A local average in the hard-core lattice gas on a three-dimensional net with coordination 3 and 4

The infinite net has sites A, B, C and D in each cell (x,y,z). The bonds are A–B(−1,1,0), A–C, A–D(0,0,−1), B–C, B–C(1,0,0), B–D(0,−1,0), C–D and their translates, where a bare letter means cell 0. Each site holds n = 0 or 1 particles. The Boltzmann weight has a factor (1 − nᵢnⱼ) for each bond and (3/2)^nᵢ for each site. Bound ⟨nᵢ⟩ on site D, averaged over the lattice's symmetries, in any periodic Gibbs state.

Bounds are rounded outwards (lower ones down, upper ones up), and the gaps between them come from the printed numbers.

Averaging over lattice symmetries keeps a state Gibbs. In a Gibbs state any finite set of free sites has Boltzmann probabilities given its boundary (the Dobrushin–Lanford–Ruelle equations), but the boundary's distribution is unknown. So any quantity's average lies between its least and greatest conditional mean, and terms that average to zero by symmetry may be added to it first. The tables give these conditional means, with one boundary state for each distinct row of means, and in each ⟨X⟩ is the wanted average. Boundary states that break an exclusion, or leave the free sites no allowed state, cannot occur and are left out.

Let site 0 = A be free, with the boundary 1 = B(−1,1,0), 2 = C, 3 = D(0,0,−1). Take X = n₀ and Y = n₃. By symmetry ⟨X⟩ = ⟨Y⟩.
boundary | odds 0:1 | X | Y | X − (X − Y) | X − (3/8)(X − Y)
000 | 2:3 | 3/5 | 0 | 0 | 3/8
001 | 1:0 | 0 | 1 | 1.000 | 3/8
010 | 1:0 | 0 | 0 | 0 | 0
X − (X − Y) is least at 000 and 010, so ⟨X⟩ ≥ 0. X − (3/8)(X − Y) is greatest at 000 and 001, so ⟨X⟩ ≤ 3/8.

Let sites 0 = A and 1 = B(−1,1,0) be free, with the boundary 2 = C, 3 = D(0,0,−1), 4 = C(−1,1,0), 5 = C(0,1,0), 6 = D(−1,0,0). Take X = n₀, Y = n₃, V = n₁ and W = n₂. By symmetry ⟨X⟩ = ⟨Y⟩ and ⟨V⟩ = ⟨W⟩.
boundary | odds 00:01:10 | X | Y | V | W | X − (8/25)(X − Y) − (8/25)(V − W) | X − (3/8)(X − Y)
00000 | 2:3:3 | 3/8 | 0 | 3/8 | 0 | 0.135 | 0.234
00001 | 2:0:3 | 3/5 | 0 | 0 | 0 | 0.408 | 3/8
01000 | 2:3:0 | 0 | 1 | 3/5 | 0 | 16/125 | 3/8
01001 | 1:0:0 | 0 | 1 | 0 | 0 | 0.320 | 3/8
10000 | 2:3:0 | 0 | 0 | 3/5 | 1 | 16/125 | 0
10001 | 1:0:0 | 0 | 0 | 0 | 1 | 0.320 | 0
11000 | 2:3:0 | 0 | 1 | 3/5 | 1 | 0.448 | 3/8
11001 | 1:0:0 | 0 | 1 | 0 | 1 | 0.640 | 3/8
X − (8/25)(X − Y) − (8/25)(V − W) is least at 01000 and 10000, so ⟨X⟩ ≥ 16/125. X − (3/8)(X − Y) is greatest at 00001, 01000 and three other rows, so ⟨X⟩ ≤ 3/8.

Let sites 0 = D(−1,0,0), 1 = A and 2 = B(−1,1,0) be free, with the boundary 3 = A(−1,0,1), 4 = C(−1,0,0), 5 = C, 6 = D(0,0,−1), 7 = C(−1,1,0), 8 = C(0,1,0). Take X = (n₀ + n₁)/2, Y = (n₃ + n₆)/2, V = n₂ and W = (n₄ + n₅)/2. By symmetry ⟨X⟩ = ⟨Y⟩ and ⟨V⟩ = ⟨W⟩.
boundary | odds 000:001:010:100:110 | X | Y | V | W | X − (9/22)(X − Y) − (9/22)(V − W) | X − (3/8)(X − Y)
000000 | 4:6:6:6:9 | 15/31 | 0 | 6/31 | 0 | 0.207 | 0.302
000001 | 4:0:6:6:9 | 3/5 | 0 | 0 | 0 | 0.355 | 3/8
000100 | 2:3:0:3:0 | 3/16 | 1/2 | 3/8 | 0 | 57/352 | 0.305
000101 | 2:0:0:3:0 | 3/10 | 1/2 | 0 | 0 | 0.382 | 3/8
001000 | 2:3:0:3:0 | 3/16 | 0 | 3/8 | 1/2 | 57/352 | 0.117
001001 | 2:0:0:3:0 | 3/10 | 0 | 0 | 1/2 | 0.382 | 0.188
001100 | 2:3:0:3:0 | 3/16 | 1/2 | 3/8 | 1/2 | 0.366 | 0.305
001101 | 2:0:0:3:0 | 3/10 | 1/2 | 0 | 1/2 | 0.586 | 3/8
010100 | 2:3:0:0:0 | 0 | 1/2 | 3/5 | 1/2 | 0.164 | 0.188
010101 | 1:0:0:0:0 | 0 | 1/2 | 0 | 1/2 | 0.409 | 0.188
011000 | 2:3:0:0:0 | 0 | 0 | 3/5 | 1 | 0.164 | 0
011001 | 1:0:0:0:0 | 0 | 0 | 0 | 1 | 0.409 | 0
011100 | 2:3:0:0:0 | 0 | 1/2 | 3/5 | 1 | 0.368 | 0.188
011101 | 1:0:0:0:0 | 0 | 1/2 | 0 | 1 | 0.614 | 0.188
100100 | 2:3:0:0:0 | 0 | 1 | 3/5 | 0 | 0.164 | 3/8
100101 | 1:0:0:0:0 | 0 | 1 | 0 | 0 | 0.409 | 3/8
101100 | 2:3:0:0:0 | 0 | 1 | 3/5 | 1/2 | 0.368 | 3/8
101101 | 1:0:0:0:0 | 0 | 1 | 0 | 1/2 | 0.614 | 3/8
111100 | 2:3:0:0:0 | 0 | 1 | 3/5 | 1 | 0.573 | 3/8
111101 | 1:0:0:0:0 | 0 | 1 | 0 | 1 | 0.818 | 3/8
X − (9/22)(X − Y) − (9/22)(V − W) is least at 000100 and 001000, so ⟨X⟩ ≥ 57/352. X − (3/8)(X − Y) is greatest at 000001, 000101 and seven other rows, so ⟨X⟩ ≤ 3/8.

Using every such identity gives a linear program for the boundary states' probabilities. Each row below adds one set of free sites, which replaces any that it contains. Gaps are relative to |⟨nᵢ⟩|, which is 0.293 at the last row's midpoint.
region added | unknowns | ⟨nᵢ⟩ ≥ | ⟨nᵢ⟩ ≤ | gap | time
each single site | 16 | 0.093 | 0.375 | 96% | 0.01 s
D(0,0,−1), A | 17 | 0.093 | 0.364 | 92% | <0.01 s
A, B(−1,1,0) | 39 | 0.214 | 0.326 | 38% | 0.01 s
B, C | 75 | 0.226 | 0.323 | 33% | 0.03 s
D(−1,0,0), A, B(−1,1,0) | 79 | 0.254 | 0.322 | 23% | 0.02 s
D(0,0,−1), A, B(−1,1,0) | 136 | 0.266 | 0.322 | 19% | 0.04 s
D(0,0,−1), A(1,0,−1), B(0,1,−1), A | 164 | 0.266 | 0.314 | 16% | 0.04 s
D(1,0,−2), D(0,0,−1), A(1,0,−1), B(0,1,−1), A | 172 | 0.269 | 0.314 | 15% | 0.04 s
A, C, D, A(1,0,0), B(0,1,0), A(0,0,1) | 472 | 0.272 | 0.313 | 14% | 0.2 s
D(0,0,−1), D(1,0,−1), A, C, D, A(1,0,0), B(0,1,0), A(0,0,1) | 1,212 | 0.275 | 0.311 | 12% | 2 s

In row 9, the range is [0.087, 0.601] from one region and its own symmetries alone, [0.238, 0.323] with identities between single sites and [0.271, 0.315] with those between pairs. With the weight (3/2)^(nᵢ) changed to w^(nᵢ), row 9 gives [0.256, 0.285] at w = 8/7, [0.261, 0.295] at w = 5/4, [0.286, 0.342] at w = 2 and [0.298, 0.379] at w = 3.